Mean-field theory and entanglement in the transverse-field Ising model on a graph of five sites and eight bonds

Each site has a spin ½ with Pauli matrices X, Y, Z, and a string is a product of these. Is the lowest energy of a product of single-site states also a lower bound on the lowest eigenvalue E₀?
  H = 2Z₁Z₂ + 2Z₁Z₃ + Z₂Z₃ + Z₂Z₄ + Z₂Z₅ + Z₃Z₄ + Z₃Z₅ + 2Z₄Z₅ − 5X₁ − 5X₂ − 5X₃ − 5X₄ − 5X₅

Bounds are rounded outwards (lower ones down, upper ones up). Percentages come from the rounded numbers as printed.

Such a product, with Bloch vectors (xᵢ, yᵢ, zᵢ), has the energy E = 2z₁z₂ + 2z₁z₃ + z₂z₃ + z₂z₄ + z₂z₅ + z₃z₄ + z₃z₅ + 2z₄z₅ − 5x₁ − 5x₂ − 5x₃ − 5x₄ − 5x₅. Each vector has length at most 1, so with one Lagrange multiplier for each site,
  L = 5(x₁² + z₁²) + 5(x₂² + z₂²) + 5(x₃² + z₃²) + 5(x₄² + z₄²) + 5(x₅² + z₅²) ≤ 25,
and completing the squares gives
  2E + L + 25 = 5(x₁ − 1)² + 5(x₂ − 1)² + 5(x₃ − 1)² + 5(x₄ − 1)² + 5(x₅ − 1)² + (1/5)(5z₁ + 2z₂ + 2z₃)² + (1/5)(z₂ + z₃ + 5z₄ + 2z₅)² + (1/100)(20z₂ + 3z₅)² + (1/100)(20z₃ + 3z₅)² + (201/50)z₅².
So every product of single-site states, and every mixture of them, has E ≥ −(25 + 25)/2 = −25.

Now allow entanglement, and take these blocks side by side (unnormalized, with Z = 1 on ↑):
  3|↑↑↑⟩ + 4|↑↑↓⟩ + 4|↑↓↑⟩ + 4|↑↓↓⟩ + 4|↓↑↑⟩ + 4|↓↑↓⟩ + 4|↓↓↑⟩ + 3|↓↓↓⟩ on sites 1, 2 and 3, with ⟨X₁⟩ = ⟨X₂⟩ = ⟨X₃⟩ = 56/57, ⟨Z₂⟩ = ⟨Z₃⟩ = 0, ⟨Z₁Z₂⟩ = ⟨Z₁Z₃⟩ = ⟨Z₂Z₃⟩ = −7/57
  4|↑↑⟩ + 5|↑↓⟩ + 5|↓↑⟩ + 4|↓↓⟩ on sites 4 and 5, with ⟨X₄⟩ = ⟨X₅⟩ = 40/41, ⟨Z₄⟩ = ⟨Z₅⟩ = 0, ⟨Z₄Z₅⟩ = −9/41
A term's mean is the product of its parts' means in the blocks. This gives ⟨H⟩ = 2·(−7/57) + 2·(−7/57) − 7/57 + 2·(−9/41) − 5·(56/57) − 5·(56/57) − 5·(56/57) − 5·(40/41) − 5·(40/41) ≤ −25.5459. That is 2.2% deeper than the bound on products. So mean-field theory gives no lower bound, and every ground state is entangled.

On any set of mutually anticommuting strings P, Σ⟨P⟩² ≤ 1, because the operator Σ⟨P⟩P has the mean Σ⟨P⟩² and squares to that same number. These inequalities can be added with weights. The weighted sets
  5 × {Z₁Z₂, X₁}
  2 × {Z₁Z₂, X₂}
  3 × {Z₁Z₃, X₁}
  4 × {Z₁Z₃, X₃}
  3 × {Z₂Z₃, X₂}
  2 × {Z₂Z₄, X₂}
  1 × {Z₂Z₄, X₄}
  3 × {Z₃Z₄, X₃}
  3 × {Z₂Z₅, X₅}
  3 × {Z₃Z₅, X₅}
  6 × {Z₄Z₅, X₄}
  1 × {Z₄Z₅, X₅}
add up to 7⟨Z₁Z₂⟩² + 7⟨Z₁Z₃⟩² + 3⟨Z₂Z₃⟩² + 3⟨Z₂Z₄⟩² + 3⟨Z₂Z₅⟩² + 3⟨Z₃Z₄⟩² + 3⟨Z₃Z₅⟩² + 7⟨Z₄Z₅⟩² + 8⟨X₁⟩² + 7⟨X₂⟩² + 7⟨X₃⟩² + 7⟨X₄⟩² + 7⟨X₅⟩² ≤ 36. By Cauchy–Schwarz, with each squared coupling divided by its coefficient in that sum,
  ⟨H⟩² ≤ 36·(4/7 + 4/7 + 1/3 + 1/3 + 1/3 + 1/3 + 1/3 + 4/7 + 25/8 + 25/7 + 25/7 + 25/7 + 25/7) = 1497/2,
so all states have ⟨H⟩ ≥ −√2994/2 ≥ −27.3588.

Hence −27.3588 ≤ E₀ ≤ −25.5459, a gap of 7.1% of the trial energy's depth below the spectrum's mean (at 0). Numerically (uncertified) E₀ ≈ −25.7324, so the lower bound has 90% of the slack.